Building Bazley's bound for ¹Σg⁺, ³Σu⁺ and ¹Σu⁺ in He₂H³⁺ (line, R = 1.25 bohr)

Two electrons move in the continuum around fixed nuclei: He(1), H and He(2) lie on a line in that order, with spacing R, where R = 1.25. In atomic units Ĥ = h₁ + h₂ + 1/r₁₂, with h = −∇²/2 − 2/r_He(1) − 1/r_H − 2/r_He(2). Energies omit the nuclear repulsion, 2·2/1.25 + 4/2.5 = 4.8. The point group is D∞h, of whose rotations about the z axis only multiples of 45° are used to sort the states. In each of the sectors ¹Σg⁺ (totally symmetric), ³Σu⁺ (transforming like z) and ¹Σu⁺, the levels are E₀ ≤ E₁ ≤ …, with each multiplet counted once. Which configurations carry the lower bound on E₀?

Bounds are rounded outwards (lower ones down, upper ones up). Gaps and percentages come from the printed numbers.

The states of h below −0.65 are counted by the eigenvalues above 1 of its Birman–Schwinger kernel. Expanding that in 1950 Sturmians, with a bound on the rest, shows that eigenvalue number 28 is at most 0.969, so there are only 27: 5×σg + 4×σu + 3×πu + 2×πg + 2×δg + δu + φu. Gaussian orbitals |i⟩ approximate those, and 2×πu + 3×σg + 2×σu + πg + δg more, marked °, allow for correlation. Bounds on their residuals prove h ≥ Σ eᵢ|i⟩⟨i| − 0.65(1 − P), where P projects on all 40. These are the main ones used below, with their radius about the centre of charge, their mean inverse distance from each kind of centre (which shows where they sit) and their e:

orbital | √⟨r²⟩ | ⟨1/r_He(1)⟩ | ⟨1/r_H⟩ | e
1σg | 1.22 | 1.10 | 1.14 | −3.887
1σu | 1.43 | 1.29 | 0.80 | −3.492
2σg | 1.50 | 0.92 | 1.17 | −2.205
3σg | 2.5 | 0.49 | 0.52 | −1.540
2σu | 3.0 | 0.48 | 0.42 | −1.334
4σg | 3.6 | 0.40 | 0.45 | −1.015
5σg | 4.6 | 0.29 | 0.30 | −0.841
4σu | 5.3 | 0.27 | 0.25 | −0.739
7σg° | 2.9 | 0.95 | 0.70 | −0.276
6σu° | 3.0 | 1.09 | 0.58 | −0.118

Without repulsion a configuration has its bare energy, the sum of its e. A state with an electron outside P is only known to lie above −3.887 − 0.65 = −4.537, a ceiling on every bound from these orbitals. Bazley's projection restores part of the repulsion: by Cauchy–Schwarz, 1/r₁₂ is at least the operator that is (Q r₁₂ Q)⁻¹ on a set Q of configurations and 0 elsewhere, so that replacement lowers every level. A bound is set either by an eigenvalue of the matrix inside Q or by something left outside. Q starts from the lowest configuration. Each later step adds the lowest one outside if that holds the bound down, and otherwise the one that gains most at that step. The first few give a certificate: with their bare energies D on a diagonal and a rounded matrix M ≥ Q r₁₂ Q, completing squares in D + M⁻¹ − x leaves as many negative ones as there are eigenvalues below x. That is done with the exact M⁻¹ and shown rounded, without terms under 0.0005, and rounding M and x can leave it a little below the table's row for the same configurations. The conclusions use each table's last row, and not these short certificates.

¹Σg⁺ has 8·9/2 (σg⊗σg) + 6·7/2 (σu⊗σu) + 5·6/2 (πu⊗πu) + 3·4/2 (πg⊗πg) + 3·4/2 (δg⊗δg) + 1·2/2 (δu⊗δu) + 1·2/2 (φu⊗φu) = 86 configurations. From above, 256 correlated Gaussians give −7.0546, which leaves 0.7194 to recover from bare (1σg)².

added to Q | its bare energy | bound set by | E₀ ≥ | recovered
(1σg)² | −3.887 − 3.887 = −7.774 | Q's matrix | −7.131 | 89.4%
(1σu)² | −3.492 − 3.492 = −6.984 | Q's matrix | −7.116 | 91.5%
1σg 2σg | −3.887 − 2.205 = −6.092 | Q's matrix | −7.107 | 92.7%
1σg 3σg | −3.887 − 1.540 = −5.427 | Q's matrix | −7.099 | 93.8%
1σg 7σg° | −3.887 − 0.276 = −4.163 | Q's matrix | −7.095 | 94.4%
1σg 5σg | −3.887 − 0.841 = −4.728 | Q's matrix | −7.092 | 94.8%
(2σg)² | −2.205 − 2.205 = −4.410 | Q's matrix | −7.089 | 95.2%
all 86 |  | Q's matrix | −7.070 | 97.9%

For the first three, with x = −7.108:

rows of M | rows of M⁻¹, to four decimals | diagonal of D + M⁻¹ − x
1.555  −0.577  0.272 | 0.7339  0.2238  −0.0442 | 0.0679
−0.577  1.780  −0.566 | 0.2238  0.6989  0.2030 | 0.8229
0.272  −0.566  1.649 | −0.0442  0.2030  0.6834 | 1.6994

The quadratic form is about 1.699(v₃ − 0.026v₁ + 0.119v₂)² + 0.799(v₂ + 0.287v₁)² + 0.0010v₁². Outside Q nothing is below 1σg 3σg at −5.427, so E₀ ≥ −7.108, against the table's −7.107.

³Σu⁺ has 8·6 (σg⊗σu) + 5·3 (πu⊗πg) + 3·1 (δg⊗δu) = 66 configurations. From above, 256 correlated Gaussians give −6.8990, which leaves 0.4800 to recover from bare 1σg 1σu.

added to Q | its bare energy | bound set by | E₀ ≥ | recovered
1σg 1σu | −3.887 − 3.492 = −7.379 | Q's matrix | −6.938 | 91.9%
1σu 2σg | −3.492 − 2.205 = −5.697 | Q's matrix | −6.918 | 96.0%
1σg 2σu | −3.887 − 1.334 = −5.221 | Q's matrix | −6.916 | 96.5%
1σg 6σu° | −3.887 − 0.118 = −4.005 | Q's matrix | −6.915 | 96.7%
1σg 4σu | −3.887 − 0.739 = −4.626 | Q's matrix | −6.914 | 96.9%
1σu 3σg | −3.492 − 1.540 = −5.032 | Q's matrix | −6.913 | 97.1%
1σu 4σg | −3.492 − 1.015 = −4.507 | Q's matrix | −6.912 | 97.3%
all 66 |  | Q's matrix | −6.904 | 99.0%

For the first three, with x = −6.92:

rows of M | rows of M⁻¹, to four decimals | diagonal of D + M⁻¹ − x
2.28  −0.54  −0.23 | 0.4685  0.1144  0.0274 | 0.0095
−0.54  2.16  0.21 | 0.1144  0.4940  −0.0254 | 1.7170
−0.23  0.21  3.05 | 0.0274  −0.0254  0.3317 | 2.0307

The quadratic form is about 2.031(v₃ + 0.014v₁ − 0.013v₂)² + 1.717(v₂ + 0.067v₁)² + 0.0014v₁². Outside Q nothing is below 1σu 3σg at −5.032, so E₀ ≥ −6.92, against the table's −6.916.

¹Σu⁺ has 8·6 (σg⊗σu) + 5·3 (πu⊗πg) + 3·1 (δg⊗δu) = 66 configurations. From above, 256 correlated Gaussians give −6.2932, which leaves 1.0858 to recover from bare 1σg 1σu.

added to Q | its bare energy | bound set by | E₀ ≥ | recovered
1σg 1σu | −3.887 − 3.492 = −7.379 | Q's matrix | −6.478 | 83.0%
1σu 2σg | −3.492 − 2.205 = −5.697 | Q's matrix | −6.457 | 84.9%
1σg 2σu | −3.887 − 1.334 = −5.221 | Q's matrix | −6.446 | 85.9%
1σu 3σg | −3.492 − 1.540 = −5.032 | Q's matrix | −6.435 | 86.9%
1σg 6σu° | −3.887 − 0.118 = −4.005 | Q's matrix | −6.426 | 87.8%
1σu 7σg° | −3.492 − 0.276 = −3.768 | Q's matrix | −6.418 | 88.5%
1σg 4σu | −3.887 − 0.739 = −4.626 | Q's matrix | −6.410 | 89.2%
all 66 |  | Q's matrix | −6.352 | 94.6%

For the first three, with x = −6.447:

rows of M | rows of M⁻¹, to four decimals | diagonal of D + M⁻¹ − x
1.109  −0.265  0.247 | 0.9522  0.1509  −0.0649 | 0.0202
−0.265  1.560  −0.261 | 0.1509  0.6744  0.0460 | 1.4244
0.247  −0.261  3.017 | −0.0649  0.0460  0.3407 | 1.5667

The quadratic form is about 1.567(v₃ − 0.041v₁ + 0.029v₂)² + 1.423(v₂ + 0.107v₁)² + 0.0011v₁². Outside Q nothing is below 1σu 3σg at −5.032, so E₀ ≥ −6.447, against the table's −6.446.

Taking out of the full Q every configuration with an orbital of one symmetry lowers the bounds by:

orbitals | ¹Σg⁺ | ³Σu⁺ | ¹Σu⁺
σg | 0.704 (to bare (1σg)²) | 0.475 (to bare 1σg 1σu) | 1.027 (to bare 1σg 1σu)
σu | 0.014 | 0.475 (to bare 1σg 1σu) | 1.027 (to bare 1σg 1σu)
πu | 0.009 | 0.002 | 0.023
πg | 0.001 | 0.002 | 0.023
δg | under 0.001 | under 0.001 | under 0.001
δu | under 0.001 | under 0.001 | under 0.001
φu | under 0.001 | unused | unused

The full bounds took 21 s. In the vector that attains each (uncertified), the slack comes from the projected repulsion and from replacing h by e. Those two parts reach from the unrounded bound up to that vector's own true energy, and so need not add up to the gap to the Gaussians' upper bound. That gap is also given relative to the ionization energy (the ion's ground energy, from a separate trial function, less this level's upper bound: −3.886 + 7.054 = 3.168 for ¹Σg⁺, −3.886 + 6.899 = 3.013 for ³Σu⁺, −3.886 + 6.293 = 2.407 for ¹Σu⁺).

sector | leading weights | true − projected repulsion | ⟨h₁ + h₂⟩ − bare | gap
¹Σg⁺ | (1σg)² 0.883, (1σu)² 0.107, 1σg 2σg 0.0055 | 0.6147 − 0.6001 = 0.0146 | 0.0030 | 0.0154 (0.49%)
³Σu⁺ | 1σg 1σu 0.993, 1σu 2σg 0.0056, 1σg 2σu 0.00036 | 0.4650 − 0.4632 = 0.0018 | 0.0026 | 0.0050 (0.17%)
¹Σu⁺ | 1σg 1σu 0.963, 1σu 2σg 0.019, 1σg 2σu 0.0070 | 1.0103 − 0.9481 = 0.0622 | 0.0065 | 0.0588 (2.4%)